# A lower bound on the energy of every unrestricted Hartree–Fock determinant with a given spin projection: one C–H σ bond and one C–O σ bond of dioxirane

Dioxirane (CH₂O₂, SMILES C1OO1, with its heavy atoms numbered from the left). Bond lengths in Å: C–O2 1.36; C–H5 1.09. We keep 4 electrons in 4 localized RHF/6-31G* orbitals, and freeze the other 20. Filled in the mean field: 1 = σ(C–O2), 2 = σ(C–H5). Empty: 3 = σ*(C–H5), 4 = σ*(C–O2).

H = Σ h_pq E_pq + ½ Σ (pq|rs) (E_pq E_rs − δ_qr E_ps), where E_pq = a†_p↑ a_q↑ + a†_p↓ a_q↓. It is defined by these rounded integrals, in units of 10 millihartree, with h_pq = h_qp and (pq|rs) = (qp|rs) = (rs|pq). Any others are zero.
h11 = −249, h22 = −223, h33 = −131, h44 = −154, h12 = −10, h13 = −3, h14 = −6, h23 = −18, h24 = −7, h34 = −5
(11|11) = 81, (11|22) = 39, (11|33) = 39, (11|44) = 67, (22|22) = 72, (22|33) = 65, (22|44) = 44, (33|33) = 64, (33|44) = 44, (44|44) = 65
(12|12) = 1, (13|13) = 1, (14|14) = 17, (23|23) = 16, (24|24) = 3, (34|34) = 3
(11|12) = 1, (11|14) = −10, (11|23) = 9, (11|24) = 4, (11|34) = 2, (22|12) = 1, (22|13) = 2, (22|14) = 9, (22|23) = 1, (22|34) = 1, (33|13) = 2, (33|14) = 9, (33|34) = 1, (44|12) = 1, (44|14) = −2, (44|23) = 11, (44|24) = 3, (44|34) = 1
(12|13) = 1, (12|14) = 1, (12|23) = 1, (12|24) = 2, (12|34) = 1, (13|14) = 1, (13|24) = 1, (13|34) = 1, (14|23) = 3, (14|34) = −1, (23|24) = 1, (23|34) = −1, (24|34) = 2

Proved bounds are rounded outwards, and the gaps between them come from the printed numbers. Means, estimates and other approximate numbers below are rounded one at a time, so a list of them can miss its exact total in the last digit, and one that shows as zero may just be small.

Let E be the lowest energy of any single determinant with two up and two down electrons, whose orbitals are real combinations of these and may differ between the spins. A self-consistent field calculation finds only a stationary point. The aim is to prove how far below it the global minimum can be.

## The energy as a quadratic polynomial

A determinant is described by a density matrix γ for each spin, which is symmetric, has γ² = γ, and has the number of electrons as its trace. The mean-field determinant |2200⟩ has the energy −637. If δ↑ and δ↓ are the changes in γ from it, and δ is their sum, the energy changes by exactly
Σ_σ tr F_σ δ_σ + ½ Σ (pq|rs) δ_pq δ_rs − ½ Σ_σ Σ (pr|qs) δ_σpq δ_σrs.
Its Fock matrix F_σpq = h_pq + Σ (pq|rs)(γ↑ + γ↓)_rs − Σ (pr|qs) γ_σrs is
for both spins: F11 = −91, F22 = −74, F33 = 60, F44 = 48, F12 = −8, F34 = −1
The exchange term makes this polynomial non-convex. But we may add Σ_σ tr Λ_σ (γ_σ² − γ_σ) for any symmetric matrices Λ, as that is zero for every determinant. It adds tr Λ δ² to the quadratic part. If that makes it positive definite, completing the square gives a lower bound. We settle for the first such bound that comes within 2 millihartree of our upper bound, if one does.

## The natural multipliers

To cancel the linear terms among the filled orbitals and among the empty ones, take Λ = γ (μ − F) γ + (1 − γ)(F − μ)(1 − γ), where μ is free because the trace of δ_σ is zero. That leaves only the elements of F between filled and empty orbitals, which vanish at a stationary point. Choose μ to make the quadratic part as positive as possible:
for both spins, μ = −9: Λ11 = 82, Λ22 = 65, Λ33 = 69, Λ44 = 57, Λ12 = 8, Λ34 = −1

Two kinds of change are most likely to make the quadratic part negative, because they move the two spins oppositely and so cost no Coulomb energy. Let Δ = F_aa − F_ii, averaged over the spins that move. Rotating a filled orbital i towards an empty one a, with δ↑_ia = −δ↓_ia = x, gives 2x² (Δ − (ii|aa) − (ia|ia)). Moving occupation, with δ↑_aa = −δ↑_ii = −δ↓_aa = δ↓_ii = x, gives 2x² (Δ − ½ (ii|ii) − ½ (aa|aa) + (ia|ia)).

| i → a | Δ | bracket for rotating | bracket for moving occupation |
| --- | --- | --- | --- |
| 1 → 3 | 151 | 111 | 79.5 |
| 1 → 4 | 139 | 55 | 83 |
| 2 → 3 | 134 | 53 | 82 |
| 2 → 4 | 122 | 75 | 56.5 |

An exact Cholesky factorization shows that the quadratic part is positive definite on traceless δ↑ and δ↓. Its lowest eigenvalue, for tr δ↑² + tr δ↓² = 1, is about 20. There is no linear term, so E ≥ −637.00.

## What correlation adds

Let E′ be the lowest energy of any state of 4 electrons.

H is small enough to diagonalize numerically, so we use the ground state and its energy to choose a short trial state, allowing up to six configurations and 20 determinants in all. For an upper bound, mix these configurations, where |2200⟩ means a†_1↑ a†_1↓ a†_2↑ a†_2↓ acting on the vacuum, and so on:
φ1 = |2200⟩
φ2 = |0202⟩
φ3 = |2020⟩
The determinant |2200⟩ has the energy −2·249 − 2·223 + 81 + 72 + 4·39 − 2·1 = −637. By the Slater–Condon rules, the lower triangle of ⟨φi|H + 637|φj⟩ is
φ1: 0
φ2: 17, 190
φ3: 16, 0, 176
Take ψ′ = 10 φ1 − φ2 − φ3. Then ⟨ψ′|H + 637|ψ′⟩ = −294 and ⟨ψ′|ψ′⟩ = 102, so E′ ≤ −637 − 294/102 ≤ −639.88.

So no such determinant comes within 2.88 of the true energy.

## Result

So it is proved that E = −637 exactly: the mean-field determinant is the global minimum.

# The same method for one C–H σ bond and one C–O σ bond of dioxirane with its C–H5 bond stretched to 1.40 Å

Dioxirane (CH₂O₂, SMILES C1OO1, with its heavy atoms numbered from the left), with its C–H5 bond stretched from 1.09 to 1.40 Å. Bond lengths in Å: C–O2 1.36. We keep 4 electrons in 4 localized RHF/6-31G* orbitals, and freeze the other 20. Filled in the mean field: 1 = σ(C–O2), 2 = σ(C–H5). Empty: 3 = σ*(C–H5), 4 = σ*(C–O2).

H = Σ h_pq E_pq + ½ Σ (pq|rs) (E_pq E_rs − δ_qr E_ps), where E_pq = a†_p↑ a_q↑ + a†_p↓ a_q↓. It is defined by these rounded integrals, in units of 10 millihartree, with h_pq = h_qp and (pq|rs) = (qp|rs) = (rs|pq). Any others are zero.
h11 = −244, h22 = −193, h33 = −139, h44 = −147, h12 = −9, h13 = −2, h14 = −4, h23 = −20, h24 = −6, h34 = −6
(11|11) = 81, (11|22) = 36, (11|33) = 37, (11|44) = 68, (22|22) = 61, (22|33) = 58, (22|44) = 41, (33|33) = 59, (33|44) = 42, (44|44) = 65
(12|12) = 1, (13|13) = 1, (14|14) = 17, (23|23) = 16, (24|24) = 2, (34|34) = 2
(11|12) = 1, (11|13) = −1, (11|14) = −10, (11|23) = 10, (11|24) = 4, (11|34) = 2, (22|12) = 1, (22|13) = 2, (22|14) = 8, (22|23) = 1, (22|34) = 1, (33|12) = 1, (33|13) = 2, (33|14) = 8, (44|12) = 1, (44|13) = −1, (44|14) = −2, (44|23) = 12, (44|24) = 2, (44|34) = 1
(12|13) = 1, (12|14) = 1, (12|23) = 1, (12|24) = 1, (12|34) = 1, (13|14) = 2, (13|24) = 1, (13|34) = 1, (14|23) = 4, (14|24) = −1, (14|34) = −1, (24|34) = 2

Let E be the lowest energy of any single determinant with two up and two down electrons, whose orbitals are real combinations of these and may differ between the spins.

## The energy as a quadratic polynomial

The mean-field determinant |2200⟩ has the energy −590.
Its Fock matrix F_σpq = h_pq + Σ (pq|rs)(γ↑ + γ↓)_rs − Σ (pr|qs) γ_σrs is
for both spins: F11 = −92, F22 = −61, F33 = 34, F44 = 52, F12 = −7, F14 = 1, F24 = 1, F34 = −2

## The natural multipliers

Choose μ to make the quadratic part as positive as possible:
for both spins, μ = −19: Λ11 = 73, Λ22 = 42, Λ33 = 53, Λ44 = 71, Λ12 = 7, Λ34 = −2

| i → a | Δ | bracket for rotating | bracket for moving occupation |
| --- | --- | --- | --- |
| 1 → 3 | 126 | 88 | 57 |
| 1 → 4 | 144 | 59 | 88 |
| 2 → 3 | 95 | 21 | 51 |
| 2 → 4 | 113 | 70 | 52 |

An exact Cholesky factorization shows that the quadratic part is positive definite on traceless δ↑ and δ↓. Its lowest eigenvalue, for tr δ↑² + tr δ↓² = 1, is about 10. Completing the square on the linear terms that remain puts the polynomial's minimum at most 0.05 below −590, so E ≥ −590.05.

Going downhill numerically from 40 random starts gets only about 0.040 below the mean field, so we keep the mean-field determinant.

## What correlation adds

Let E′ be the lowest energy of any state of 4 electrons.

H is small enough to diagonalize numerically, so we use the ground state and its energy to choose a short trial state, allowing up to six configurations and 20 determinants in all. For an upper bound, mix these configurations, where |2200⟩ means a†_1↑ a†_1↓ a†_2↑ a†_2↓ acting on the vacuum, and so on:
φ1 = |2200⟩
φ2 = |2020⟩
φ3 = |0202⟩
The determinant |2200⟩ has the energy −2·244 − 2·193 + 81 + 61 + 4·36 − 2·1 = −590. By the Slater–Condon rules, the lower triangle of ⟨φi|H + 590|φj⟩ is
φ1: 0
φ2: 16, 110
φ3: 17, 0, 196
Take ψ′ = 20 φ1 − 3 φ2 − 2 φ3. Then ⟨ψ′|H + 590|ψ′⟩ = −1506 and ⟨ψ′|ψ′⟩ = 413, so E′ ≤ −590 − 1506/413 ≤ −593.64.

So no such determinant comes within 3.59 of the true energy.

## Result

So −590.05 ≤ E ≤ −590.00 is proved for this Hamiltonian. No such determinant is more than 0.05 below the mean-field one.

# The same method for one C–H σ bond and one C–O σ bond of dioxirane with its C–H5 bond stretched to 1.90 Å

Dioxirane (CH₂O₂, SMILES C1OO1, with its heavy atoms numbered from the left), with its C–H5 bond stretched from 1.09 to 1.90 Å. Bond lengths in Å: C–O2 1.36. We keep 4 electrons in 4 localized RHF/6-31G* orbitals, and freeze the other 20. Filled in the mean field: 1 = σ(C–O2), 2 = σ(C–H5). Empty: 3 = σ*(C–H5), 4 = σ*(C–O2).

H = Σ h_pq E_pq + ½ Σ (pq|rs) (E_pq E_rs − δ_qr E_ps), where E_pq = a†_p↑ a_q↑ + a†_p↓ a_q↓. It is defined by these rounded integrals, in units of 10 millihartree, with h_pq = h_qp and (pq|rs) = (qp|rs) = (rs|pq). Any others are zero.
h11 = −239, h22 = −161, h33 = −138, h44 = −139, h12 = −7, h13 = −1, h14 = −2, h23 = −22, h24 = −5, h34 = −5
(11|11) = 81, (11|22) = 32, (11|33) = 36, (11|44) = 68, (22|22) = 49, (22|33) = 49, (22|44) = 36, (33|33) = 52, (33|44) = 39, (44|44) = 65
(12|12) = 1, (13|13) = 1, (14|14) = 17, (23|23) = 17, (24|24) = 2, (34|34) = 2
(11|12) = 1, (11|13) = −2, (11|14) = −9, (11|23) = 11, (11|24) = 3, (11|34) = 3, (22|12) = 1, (22|13) = 2, (22|14) = 6, (22|23) = 1, (33|12) = 1, (33|13) = 2, (33|14) = 6, (33|23) = 1, (44|12) = 1, (44|13) = −1, (44|14) = −2, (44|23) = 13, (44|24) = 2, (44|34) = 1
(12|13) = 1, (12|14) = 1, (12|23) = 1, (12|24) = 1, (12|34) = 1, (13|14) = 2, (13|24) = 1, (13|34) = 1, (14|23) = 4, (14|24) = −1, (14|34) = −1, (24|34) = 2

Let E be the lowest energy of any single determinant with two up and two down electrons, whose orbitals are real combinations of these and may differ between the spins.

## The energy as a quadratic polynomial

The mean-field determinant |2200⟩ has the energy −544.
Its Fock matrix F_σpq = h_pq + Σ (pq|rs)(γ↑ + γ↓)_rs − Σ (pr|qs) γ_σrs is
for both spins: F11 = −95, F22 = −49, F33 = 14, F44 = 50, F12 = −5, F34 = −1

## The natural multipliers

Choose μ to make the quadratic part as positive as possible:
for both spins, μ = −12: Λ11 = 83, Λ22 = 37, Λ33 = 26, Λ44 = 62, Λ12 = 5, Λ34 = −1

| i → a | Δ | bracket for rotating | bracket for moving occupation |
| --- | --- | --- | --- |
| 1 → 3 | 109 | 72 | 43.5 |
| 1 → 4 | 145 | 60 | 89 |
| 2 → 3 | 63 | −3 | 29.5 |
| 2 → 4 | 99 | 61 | 44 |

Here the quadratic part isn't positive. Its lowest eigenvalue, for tr δ↑² + tr δ↓² = 1, is about −1.7. For example, with the nonzero elements
δ↑23 = 1, δ↓23 = −1
it is −6. Either there is a lower determinant, or these multipliers are too weak to show that there isn't.

## A lower determinant

Going downhill numerically from 40 random starts, and keeping the lowest result, leads to these orbitals, as unnormalized combinations of orbitals 1 to 4:
for spin up: (1, 0, −0.01, 0.01) and (0, 1, 0.22, 0)
for spin down: (1, 0, 0.01, −0.01) and (0, 1, −0.22, 0)
Its occupations are about (2.00, 1.91, 0.09, 0.00), and its mean of S² is about 0.18. Evaluating its energy exactly gives E ≤ −544.14, which is about 0.14 below the mean field.

Its Fock matrix, which the working uses unrounded, has these elements, apart from any that round to zero:
for spin up: F11 = −94.9, F22 = −47.9, F33 = 12.3, F44 = 49.5, F12 = −5.6, F14 = −1.2, F23 = −13.9, F34 = −0.9
for spin down: F11 = −94.3, F22 = −47.1, F33 = 13.1, F44 = 51.1, F12 = −4.5, F13 = −0.2, F14 = 1.2, F23 = 13.9, F24 = −0.1, F34 = −1.1

With the same rule for Λ about this determinant, the best choice is μ = −18 for spin up and μ = −15 for spin down.

The quadratic part's lowest eigenvalue is then about −0.043, which isn't enough.

## Using the limits on the occupations

So far nothing says directly that each occupation lies between 0 and 1. The term (pp|pp) δ↑_pp δ↓_pp can then be negative even for a filled or an empty orbital, by taking one spin's occupation outside that range. But γ↑_pp γ↓_pp and (1 − γ↑_pp)(1 − γ↓_pp) are nonnegative, so we may subtract multiples of them, which cancels part of that term. Tuning for the most positive quadratic part, with a penalty on large multiples, finds no product of occupations worth subtracting here.

## Tuning all the multipliers

Large enough multipliers always make the quadratic part positive, but they leave a linear term, and completing the square then costs something. Tuning all the multipliers numerically for the best bound, with a safety margin so that the quadratic part stays positive when they are rounded, gives
for spin up: Λ11 = 76.5, Λ22 = 32.7, Λ33 = 34.2, Λ44 = 68.6, Λ12 = 4.6, Λ13 = 0.8, Λ14 = 0.1, Λ23 = −0.3, Λ24 = 0.2, Λ34 = −1.1
for spin down: Λ11 = 78.6, Λ22 = 35.3, Λ33 = 31.6, Λ44 = 66, Λ12 = 5.6, Λ13 = −0.5, Λ14 = −0.1, Λ23 = −0.7, Λ24 = −0.3, Λ34 = −1.1
with no products of occupations subtracted.

An exact Cholesky factorization shows that the quadratic part is positive definite on traceless δ↑ and δ↓. Its lowest eigenvalue, for tr δ↑² + tr δ↓² = 1, is about 0.26. Completing the square on the linear terms that remain puts the polynomial's minimum at most 0.08 below −544.14, so E ≥ −544.22.

## What correlation adds

Let E′ be the lowest energy of any state of 4 electrons.

H is small enough to diagonalize numerically, so we use the ground state and its energy to choose a short trial state, allowing up to six configurations and 20 determinants in all. For an upper bound, mix these configurations, where |2200⟩ means a†_1↑ a†_1↓ a†_2↑ a†_2↓ acting on the vacuum, and so on:
φ1 = |2200⟩
φ2 = |2020⟩
φ3 = |0202⟩
The determinant |2200⟩ has the energy −2·239 − 2·161 + 81 + 49 + 4·32 − 2·1 = −544. By the Slater–Condon rules, the lower triangle of ⟨φi|H + 544|φj⟩ is
φ1: 0
φ2: 17, 65
φ3: 17, 0, 198
Take ψ′ = 20 φ1 − 5 φ2 − 2 φ3. Then ⟨ψ′|H + 544|ψ′⟩ = −2343 and ⟨ψ′|ψ′⟩ = 429, so E′ ≤ −544 − 2343/429 ≤ −549.46.

So no such determinant comes within 5.24 of the true energy.

## Result

So −544.22 ≤ E ≤ −544.14 is proved for this Hamiltonian. No such determinant is more than 0.08 below the one that was found.